The 4dδ level of SH¹⁶⁺ at R = 0.8 bohr

An electron in ℝ³ has H = −½Δ − 16/r_A − 1/r_B in atomic units, with A and B fixed 0.8 apart. In ξ = (r_A+r_B)/0.8 and η = (r_B−r_A)/0.8, 4dδ has axial angular momentum m = 2, one node in ξ and no node in η. We enclose the 4dδ eigenvalue E.

Bounds are rounded outwards (lower ones down, upper ones up). Gaps and percentages come from the printed numbers, unless stated otherwise.

At R = 0 the level is the 4d state of charge 17, at −289/32. At large R, 4dδ becomes A's n = 4 parabolic state with n₁ = 1, n₂ = 0, at −8.

With E = −(25/8)p², 2r_Ar_B(H−E) splits into
X = −∂(ξ²−1)∂ + 4/(ξ²−1) + p²(ξ²−1) − 13.6ξ on ξ > 1 and Y = −∂(1−η²)∂ + 4/(1−η²) + p²(1−η²) − 12η on |η| < 1.
Let α be X's second eigenvalue, and β Y's lowest. Both grow with p, and they cancel at the p of 4dδ. So any p and λ with α ≥ λ ≥ −β prove E ≥ −(25/8)p², and the reverse inequalities prove the reverse.

For a lower bound take p = 1.68 and λ = −5, and put ν = 13.6/2p = 85/21 and x = 3.36(ξ−1). Expand in Laguerre functions, f = x e^(−x/2) Σ cₖLₖ⁽²⁾(x), whose squared norms go as the binomials C(k+2,2). X is the diagonal 6.72(k+3/2) − ν(ν−1) − 13.6, plus D†D with D = x d/dx + x/2 − 64/21, minus 6.72/(x+6.72). D†D is a sum of squares that link neighbouring k. The last term is −1 plus more squares, since f²x/(x+6.72) is the minimum of (f−d)² + xd²/6.72 over a second series d with coefficients dₖ. Dropping the squares that reach k ≥ 3 can only lower X + 5. It leaves a diagonal tail ≥ 8.30 and this form, exact in the proof and rounded here:
−11.86c₀² − 15.41c₁² + 9.506c₂² + (2.048c₀ + 3c₁)² + 3(1.048c₁ + 4c₂)² + (c₀ − d₀)² + 3(c₁ − d₁)² + 6(c₂ − d₂)² + 0.4464(d₀ − d₁)² + 1.786(d₁ − d₂)².
Gaussian elimination, here and below on the exact form, gives the pivots 1.45 (d₀), −7.35 (c₀), 5.11 (d₁), 2.94 (c₁), 6.72 (d₂), 9.54 (c₂). Each negative one counts an eigenvalue under λ, and with one negative pivot, α ≥ −5.

On series Σ (2l+1)uₗPₗ⁽²⁾(η) of associated Legendre functions, Y − 5 has the form Σ C(l+2,4)[(2l+1)(l²+l−17)uₗ² + 12(l+3)(uₗ−uₗ₊₁)² + 2.8224(l+3)(l+4)(uₗ−uₗ₊₂)²/(2l+3)]. Dropping the squares that reach l ≥ 6 leaves a tail ≥ 25 and this symmetric 4×4 band matrix:
l | diagonal | to l+1 | to l+2 | pivot
2 | 17.10 | −60 | −12.10 | 17.1
3 | 310.9 | −360 | −65.86 | 100
4 | 2037 | −1260 | – | 413
5 | 6331 | – | – | 667
With no negative pivot, β ≥ 5 and E ≥ −(25/8)(1.68)² ≥ −8.82.

For an upper bound keep every square, but set the coefficients with k ≥ 3 or l ≥ 6 to zero, which can only raise α and β. At p = 1.66, λ = −5.2 and ν = 340/83, X + 5.2 gives
−12.12c₀² − 16.45c₁² + 6.936c₂² + (2.096c₀ + 3c₁)² + 3(1.096c₁ + 4c₂)² + 6(0.09639c₂)² + (c₀ − d₀)² + 3(c₁ − d₁)² + 6(c₂ − d₂)² + 0.4518(d₀ − d₁)² + 1.807(d₁ − d₂)² + 4.518d₂²,
with pivots 1.45 (d₀), −7.42 (c₀), 5.13 (d₁), 2.41 (c₁), 11.1 (d₂), −10.8 (c₂), so α < −5.2. Y − 5.2 gives Σ C(l+2,4)[(2l+1)(l²+l−17.2)uₗ² + 12(l+3)(uₗ−uₗ₊₁)² + 2.7556(l+3)(l+4)(uₗ−uₗ₊₂)²/(2l+3)], which is about −5251 at (u₂, u₃, u₄, u₅) = (100, 26, 5, 1). So β < 5.2 and E < −8.61.

Keeping N Laguerre and L Legendre terms, and tuning p, gives these bounds on E. The spreads are the distances between the two bounds on α, and on β, at the true p.
N | L | α spread | β spread | lower | upper | gap/(−E) | time
0 | 0 | – | – | −19.9 | none | – | 6 ms
3 | 2 | 0.0006 | 7 | −12.5 | −8.4 | 47% | 10 ms
3 | 4 | 0.0006 | 0.1 | −8.758 | −8.691 | 0.77% | 8 ms
3 | 6 | 0.0006 | 0.0003 | −8.69459 | −8.69422 | 0.0043% | 7 ms
4 | 8 | 1×10⁻⁵ | 1×10⁻⁷ | −8.6943398 | −8.6943343 | 6.3×10⁻⁵% | 8 ms
5 | 8 | 6×10⁻⁷ | 1×10⁻⁷ | −8.69433677 | −8.69433642 | 4.0×10⁻⁶% | 8 ms
The first row, with no squares, solves 10p + 6.8/p − 46.24/p² = 20.6. With long cuts but one whole group of squares omitted, the bound is −13.4 without 12(1−η) (54% too low), −10.7 without D†D (23% too low), −9.76 without p²(1−η²) (12% too low) and −8.86 without the differences of the dₖ (1.9% too low).

Uncertified, the eigenfunctions of X and Y for 4dδ have ⟨ξ⟩ = 2.447, ⟨ξ²⟩ = 7.375, ⟨η⟩ = 0.453 and ⟨η²⟩ = 0.287. So ⟨1/r_A⟩ = (5/2)(2.447 + 0.453)/(7.375 − 0.287) = 1.02, ⟨1/r_B⟩ = (5/2)(2.447 − 0.453)/(7.375 − 0.287) = 0.703. Their unrounded values give ⟨−½Δ⟩ = 8.37 and, by the virial theorem, dE/dR = 0.40.

Stretching SH¹⁶⁺ in 4dδ, cuts that reach a gap of 0.01% before rounding give:
R | p | N | L | E
0.4 | 0.84 | 3 | 5 | [−8.8841, −8.8839]
0.8 | 1.7 | 3 | 6 | [−8.6946, −8.6942]
1.2 | 2.5 | 3 | 7 | [−8.5593, −8.5589]
2 | 4.1 | 3 | 9 | [−8.3956, −8.3953]
3 | 6.1 | 3 | 10 | [−8.2871, −8.2866]
6 | 12 | 3 | 14 | [−8.1557, −8.1552]